Orientation of HZnF in 300 kV/cm and 400 GW/cm²

Treat HZnF as a rigid linear rotor with B = 10.34 GHz. A static field of 300 kV/cm acts on its dipole of 2.22 D, and a nonresonant laser of 400 GW/cm², polarized along that field, acts on its polarizability anisotropy of 1.4 Å³ (B3LYP/def2-TZVPPD). The coupling is 0.5034 GHz per D·kV/cm and 0.3163 GHz per Å³·GW/cm². In units of B, rounded, with constants dropped and nuclear spin ignored,

H = J² − 32.4 cos θ − 17.1 cos²θ,

where θ is the angle between axis and field. The angular momentum J has projection M = 0 on the field. Bound the lowest energy E in this sector, and its ⟨cos θ⟩. All claims are about this model, not about experiment.

Bounds, including derived ones and the tabulated min U and max U, are rounded outwards (lower ones down, upper ones up). Slacks come from the printed numbers.

Put c = cos θ and write the state's θ dependence as f(c). Then H takes f to −(1 − c²)f″ + 2cf′ + (−32.4c − 17.1c²)f. Dropping the derivatives gives E ≥ −49.50, from c = 1. The field-free state f = 1 has ⟨c⟩ = 0 and ⟨c²⟩ = 1/3, so E ≤ −5.70.

For f = exp(∫W dc) the local energy is

U = −32.4c − 17.1c² + 2cW − (1 − c²)(W′ + W²),

and Barta's inequalities put E between its least and greatest values on [−1, 1]. The least is concave in W, so finding a good polynomial W is a convex problem.

W = 5.4 gives U = −29.16 − 21.6c + 12.06c², with minimum −38.832 at c = 0.9.

W = 5.9428 − 0.5615c gives U ≈ −34.755372 − 13.840636c + 16.21709c² − 6.673764c³ + 0.315282c⁴, with minima −38.73751 at c = 0.83 and −38.73740 at c = 1.

W = 6.19876 − 1.09075c + 0.27725c² gives U ≈ −37.3338755 − 7.0343851c + 13.4254276c² − 11.8087741c³ + 4.5500804c⁴ − 0.6048209c⁵ + 0.0768676c⁶, with minima −38.730046 at c = 0.71 and −38.730066 at c = 0.95.

In the table, Ritz's upper bound uses a polynomial f of one degree more than W. Degree 25 gives E ≤ −38.72934668, which is 33.0 below the field-free state's energy. Slack is the distance from min U up to that bound, relative to 33.0. The moments are those of the dual optimum, an uncertified distribution on the lowest points of U.

degree of W | min U | slack | max U | Ritz | ⟨c⟩ | ⟨c²⟩ | time
0 | −38.84 | 0.34% | 5 | −25 | 0.911 | 0.831 | 40 ms
1 | −38.7376 | 0.025% | 3 | −34.0 | 0.909 | 0.834 | 60 ms
2 | −38.73007 | 0.0022% | 1 | −37.2 | 0.909 | 0.834 | 90 ms
3 | −38.729442 | 0.00029% | −1 | −38.34 | 0.909 | 0.834 | 100 ms
5 | −38.7293493 | 7.9×10⁻⁶% | −5 | −38.718 | 0.909 | 0.834 | 300 ms

The state of degree 25 has ⟨c⟩ = 0.909 and ⟨c²⟩ = 0.834. Altogether −38.7293493 ≤ E ≤ −38.72934668, or about −400.5 GHz for HZnF. Barta's lower bound is closer than Ritz's upper one in every row. The constant W = 32.4/2 would make U flat, and the bound exact, if the cos²θ coupling were W² ≈ 262 in place of 17.1.

E is concave in the coupling x = 32.4 of cos θ, with slope −⟨cos θ⟩. Lower bounds on either side (each from its own W), with the Ritz bound at x (rounded up), therefore enclose the slope. W of degree 0 gives E ≥ −29.76 at x = 22.4 and E ≥ −47.98 at 42.4, so (−29.76 + 38.72)/10 ≤ ⟨cos θ⟩ ≤ (−38.72 + 47.98)/10, or 0.896 ≤ ⟨cos θ⟩ ≤ 0.926. W of degree 1 gives E ≥ −36.014 at x = 29.4 and E ≥ −41.469 at 35.4, so (−36.014 + 38.729)/3 ≤ ⟨cos θ⟩ ≤ (−38.729 + 41.469)/3, or 0.9050 ≤ ⟨cos θ⟩ ≤ 0.9134. W of degree 5 gives E ≥ −38.63845 at x = 32.3 and E ≥ −38.820258 at 32.5, so (−38.63845 + 38.729346)/0.1 ≤ ⟨cos θ⟩ ≤ (−38.729346 + 38.820258)/0.1, or 0.90896 ≤ ⟨cos θ⟩ ≤ 0.90912. The mean dipole of HZnF along the field is between 2.01789 and 2.01825 D.

Gaps and ratios use the printed bounds unless stated. Intermediate decimals and uncertified values are each rounded from full precision. The final lower bound is the table's at degree 5.